Superlattice of three kinds of layer, with ε₁, ε₂, ε₃, ε₄, ε₅, ε₆ and ε₇

An infinite stack has layers of kinds A, B and C. A bracket is 1 if the layers that end at i match it, forwards or backwards, and 0 otherwise, where a dot matches any layer. The energy is the sum over i of w = ε₁[C] + ε₂[AB] + ε₃[AC] + ε₄[BC] + ε₅[A.B] + ε₆[ACB] + ε₇[BAC]. Bound the least energy per layer, E₀, over all sequences, for (ε₁, ε₂, ε₃, ε₄, ε₅, ε₆, ε₇) = (−2, 1, −3, −3, −2, −1, −2), (1, −2, −1, −2, −2, 2, 1) and (1, 1, −6, 6, −6, −7, −5).

A sequence is a walk v → v′ on 9 states, the last two symbols, and w(x) is the cost of appending x. For any function u, u(v′) − u(v) telescopes, so E₀ ≥ min [w + u(v′) − u(v)] over all steps. Any cycle's mean cost is an upper bound, and the best u reaches the minimum mean cycle.

For (−2, 1, −3, −3, −2, −1, −2), no step is cheaper than appending C to BA, so E₀ ≥ −2 − 3 − 2 = −7. Howard's policy iteration chooses one step p from each state, at first the cheapest. It keeps the best cycle, reroutes the states that miss it, and solves u(v) = w − (cycle mean) + u(v′) along p. The next round takes the steps of least w + u(v′). The table gives each round's p, after rerouting, and its u.

v | w(A) | w(B) | w(C) | p₁ | u₁
AA | 0 | −1 | −5 | C | 1/2
AB | 1 | −2 | −5 | C | 1/2
AC | −3 | −6 | −2 | B | 0
BA | −2 | 1 | −7 | C | −3/2
BB | −1 | 0 | −5 | C | 1/2
BC | −6 | −3 | −2 | A | 0
CA | 0 | −1 | −5 | C | 1/2
CB | 1 | 0 | −5 | C | 1/2
CC | −3 | −3 | −2 | A | 3

Round 1: repeating (BCAC) gives E₀ ≤ −11/2. Take u = u₁. Then no excess Δ = w + u(v′) − u(v) + 11/2 is negative:

v | u | Δ(A) | Δ(B) | Δ(C)
AA | 1/2 | 11/2 | 9/2 | 0
AB | 1/2 | 9/2 | 7/2 | 0
AC | 0 | 3 | 0 | 13/2
BA | −3/2 | 11/2 | 17/2 | 0
BB | 1/2 | 5/2 | 11/2 | 0
BC | 0 | 0 | 3 | 13/2
CA | 1/2 | 11/2 | 9/2 | 0
CB | 1/2 | 9/2 | 11/2 | 0
CC | 3 | 0 | 0 | 7/2

Δ vanishes along BC → CA → AC → CB → BC, which repeats (ACBC), so E₀ = (ε₁ + ε₃ + ε₄ + ε₅ + ε₆)/2 = −11/2. No other cycle ties. A cheapest fault, …(ACBC) BC (ACBC)…, pays 3 on BC → CB. Now vary ε₅ alone. As E₀ is concave, certificates at the crossings and limits (not shown) prove the whole table.

a ground state | E₀ | range
(AABB) | (1 + 2ε₅)/2 | ε₅ ≤ −10
(ACBC) | (ε₅ − 9)/2 | −10 ≤ ε₅ ≤ 1
(AC) | −4 | ε₅ ≥ 1

For (1, −2, −1, −2, −2, 2, 1), no step is cheaper than appending B to AA, so E₀ ≥ −2 − 2 = −4.

v | w(A) | w(B) | w(C) | p₁ | u₁ | p₂ | u₂
AA | 0 | −4 | 0 | B | 0 | B | 0
AB | −2 | −2 | −1 | A | 4/3 | B | 1
AC | −1 | −2 | 1 | B | 2 | B | 3
BA | −2 | −2 | 1 | A | 2/3 | A | 1
BB | −4 | 0 | −1 | A | −2/3 | A | 0
BC | −1 | −2 | 1 | B | 2 | B | 3
CA | 0 | −1 | 0 | B | 3 | A | 3
CB | −2 | 0 | −1 | A | 4/3 | A | 2
CC | −1 | −2 | 1 | B | 2 | B | 3

Gaps are relative to the full range of the energy per layer, from the minimum to the maximum mean cycle, 4.
Round 1: repeating (BAA) gives E₀ ≤ −8/3. The worst step, AB → BB, gives E₀ ≥ −2 − 2/3 − 4/3 = −4, a gap of 33%.
Round 2: repeating (BBAA) gives E₀ ≤ −3. Take u = u₂. Then no excess Δ = w + u(v′) − u(v) + 3 is negative:

v | u | Δ(A) | Δ(B) | Δ(C)
AA | 0 | 3 | 0 | 6
AB | 1 | 1 | 0 | 4
AC | 3 | 2 | 0 | 4
BA | 1 | 0 | 1 | 6
BB | 0 | 0 | 3 | 5
BC | 3 | 2 | 0 | 4
CA | 3 | 0 | 0 | 3
CB | 2 | 0 | 1 | 3
CC | 3 | 2 | 0 | 4

Δ vanishes along BB → BA → AA → AB → BB, which repeats (AABB), so E₀ = (ε₂ + 2ε₅)/2 = −3. No other cycle ties. A cheapest fault, …(AABB) ABB (AABB)…, pays 1 on BA → AB. Now vary ε₂ alone.

a ground state | E₀ | range
(AB) | ε₂ | ε₂ ≤ −4
(AABB) | (ε₂ − 4)/2 | −4 ≤ ε₂ ≤ 1
(BC) | −3/2 | ε₂ ≥ 1

For (1, 1, −6, 6, −6, −7, −5), no step is cheaper than appending A to BC, so E₀ ≥ −6 − 6 − 7 = −19.

v | w(A) | w(B) | w(C) | p₁ | u₁ | p₂ | u₂
AA | 0 | −5 | −5 | B | −4 | B | 9/7
AB | 1 | −6 | 7 | B | −9/2 | B | 0
AC | −6 | −7 | 1 | B | 0 | B | 15/7
BA | −6 | 1 | −10 | C | −9/2 | C | −11/7
BB | −5 | 0 | 7 | A | −4 | A | −2/7
BC | −19 | 6 | 1 | A | −13 | A | −73/7
CA | 0 | −4 | −5 | C | 1/2 | B | 16/7
CB | 1 | 0 | 7 | B | 3/2 | C | 20/7
CC | −6 | 6 | 1 | A | 0 | A | 18/7

Gaps are relative to the full range, 179/14.
Round 1: repeating (BBAC) gives E₀ ≤ −11/2. The worst step, CA → AB, gives E₀ ≥ −4 − 9/2 − 1/2 = −9, a gap of 27%.
Round 2: repeating (BACBCAB) gives E₀ ≤ −44/7. Take u = u₂. Then no excess Δ = w + u(v′) − u(v) + 44/7 is negative:

v | u | Δ(A) | Δ(B) | Δ(C)
AA | 9/7 | 44/7 | 0 | 15/7
AB | 0 | 40/7 | 0 | 20/7
AC | 15/7 | 3/7 | 0 | 54/7
BA | −11/7 | 22/7 | 62/7 | 0
BB | −2/7 | 0 | 44/7 | 22/7
BC | −73/7 | 0 | 179/7 | 142/7
CA | 16/7 | 37/7 | 0 | 8/7
CB | 20/7 | 20/7 | 22/7 | 0
CC | 18/7 | 0 | 88/7 | 51/7

Δ vanishes along BC → CA → AB → BB → BA → AC → CB → BC, which repeats (ABBACBC), so E₀ = (2ε₁ + 2ε₂ + 2ε₃ + 2ε₄ + 4ε₅ + 2ε₆ + 2ε₇)/7 = −44/7. No other cycle ties. A cheapest fault, …(ABBACBC) ABBACABBACBC (ABBACBC)…, pays 3/7 on AC → CA. Now vary ε₇ alone.

a ground state | E₀ | range
(ABAC) | (2ε₇ − 9)/4 | ε₇ ≤ −39/2
(ABBAC) | (2ε₇ − 21)/5 | −39/2 ≤ ε₇ ≤ −23/4
(ABBACBC) | (2ε₇ − 34)/7 | −23/4 ≤ ε₇ ≤ −4
(ACBC) | −6 | ε₇ ≥ −4